Li²⁺ in a spherical cavity with a metal wall: local-energy bounds

In atomic units, H = −½∇² − 3/r + 1.5 − 1/(4 − r²) acts in the 3D continuum region r < 2, with ψ = 0 at r = 2. The last two terms are the potentials of the charge that the nucleus and the electron induce on the grounded wall. Bound E, the lowest level with ℓ = 1, from both sides. Levels are counted within that sector.

Bounds are rounded outwards (lower ones down, upper ones up). Gaps come from the printed numbers.

Put r = 2x and write the radial function as r f(x). On 0 < x < 1,
  Hf = [−(x − x³)f″ − (4 − 4x²)f′ − (12 − 10x − 12x² + 12x³)f]/(8x − 8x³).
The boundary condition is f(1) = 0. If f > 0 inside, E lies between the extremes of the local energy e = Hf/f (Barta). For e to stay finite, f needs f′(0) = −3f(0) (the cusp) and f″(1) = −3f′(1).

For f = a₀ + a₁x + a₂x² + a₃x³ that means 3a₀ + a₁ = 0, a₀ + a₁ + a₂ + a₃ = 0 and 3a₁ + 8a₂ + 15a₃ = 0, so f = 1 − 3x + 3x² − x³ = (1 − x)(1 − 2x + x²). It has a multiple zero at an end, and gives no two-sided bound.

Degree 6 allows:
  f = (1 − x)(24 − 48x + 51x² − 35x³ + 15x⁴ − 3x⁵) = 24 − 72x + 99x² − 86x³ + 50x⁴ − 18x⁵ + 3x⁶,
  f′ = −72 + 198x − 258x² + 200x³ − 90x⁴ + 18x⁵,
  f″ = 198 − 516x + 600x² − 360x³ + 90x⁴,
  (8x − 8x³)·Hf = 114x − 360x² + 460x³ − 236x⁴ − 266x⁵ + 696x⁶ − 624x⁷ + 252x⁸ − 36x⁹,
  e = (57 − 66x + 41x² + 30x³ − 114x⁴ + 90x⁵ − 18x⁶)/(96 − 96x + 12x² + 64x³ − 80x⁴ + 48x⁵ − 12x⁶).
Expand both polynomials in x^j(1 − x)^(6 − j):
j | numerator | denominator | ratio
0 | 57 | 96 | 0.5938
1 | 276 | 480 | 0.5750
2 | 566 | 972 | 0.5823
3 | 674 | 1072 | 0.6287
4 | 417 | 664 | 0.6280
5 | 128 | 224 | 0.5714
6 | 20 | 32 | 0.6250
The denominators are positive, so f has no other zero and e is a weighted mean of the ratios. Rows 5 and 3, rounded outwards, prove 0.5714 ≤ E ≤ 0.6288. Subdivision sharpens that to 0.5858 ≤ E ≤ 0.6250, with e least near x = 0.17.

Degree 8 does better:
  f = (1 − x)(1376 − 2752x + 2915x² − 2054x³ + 1041x⁴ − 376x⁵ + 88x⁶ − 10x⁷) = 1376 − 4128x + 5667x² − 4969x³ + 3095x⁴ − 1417x⁵ + 464x⁶ − 98x⁷ + 10x⁸,
  f′ = −4128 + 11334x − 14907x² + 12380x³ − 7085x⁴ + 2784x⁵ − 686x⁶ + 80x⁷,
  f″ = 11334 − 29814x + 37140x² − 28340x³ + 13920x⁴ − 4116x⁵ + 560x⁶,
  (8x − 8x³)·Hf = 6626x − 19842x² + 20260x³ − 2052x⁴ − 18074x⁵ + 27210x⁶ − 24152x⁷ + 14612x⁸ − 5764x⁹ + 1296x¹⁰ − 120x¹¹,
  e = (3313 − 3295x + 227x² + 2723x³ − 3818x⁴ + 3246x⁵ − 1766x⁶ + 528x⁷ − 60x⁸)/(5504 − 5504x + 652x² + 3444x³ − 4052x⁴ + 2660x⁵ − 1152x⁶ + 312x⁷ − 40x⁸).
Expand both polynomials in x^j(1 − x)^(8 − j):
j | numerator | denominator | ratio
0 | 3313 | 5504 | 0.601926
1 | 23209 | 38528 | 0.602393
2 | 69926 | 116236 | 0.601586
3 | 120418 | 199996 | 0.602102
4 | 129787 | 215588 | 0.602014
5 | 89947 | 149516 | 0.601588
6 | 39268 | 65264 | 0.601679
7 | 9878 | 16416 | 0.601730
8 | 1098 | 1824 | 0.601974
Rows 2 and 1, rounded outwards, prove 0.601586 ≤ E ≤ 0.602394. Subdivision sharpens that to 0.601742 ≤ E ≤ 0.602062, with e least near x = 0.77.

The next level in the sector is Δ ≈ 4.19 higher. Polynomials fitted to flatten e about a numerical solution's energy, checked exactly, give:
degree | lower | upper | gap/Δ | seconds
5 | 0.54 | 0.68 | 0.033 | 0.009
7 | 0.60144 | 0.60224 | 1.9e-4 | 0.01
9 | 0.601849 | 0.601879 | 7.2e-6 | 0.01
11 | 0.6018636 | 0.6018648 | 2.9e-7 | 0.02

At E ≈ 0.6019 the eigenfunction's series begins 1 − 3x + 4.12x² − 3.61x³ + 2.24x⁴ − 0.989x⁵, and f/1376 begins 1 − 3x + 4.12x² − 3.61x³ + 2.25x⁴ − 1.03x⁵. The printed f of degree 8 has ⟨r⟩ ≈ 1.051, against 1.051 for the eigenfunction (both uncertified). Its bounds are 7.6e-5 Δ apart, while its mean energy agrees with E to 1e-8 Δ.

The sector's lowest level of H + g/r is concave in g, with slope ⟨1/r⟩. Local-energy bounds put it above 0.71061 at g = 0.1, above 0.49216 at g = −0.1 and below 0.60187 at g = 0. The two chords give 1.0874 ≤ ⟨1/r⟩ ≤ 1.0971.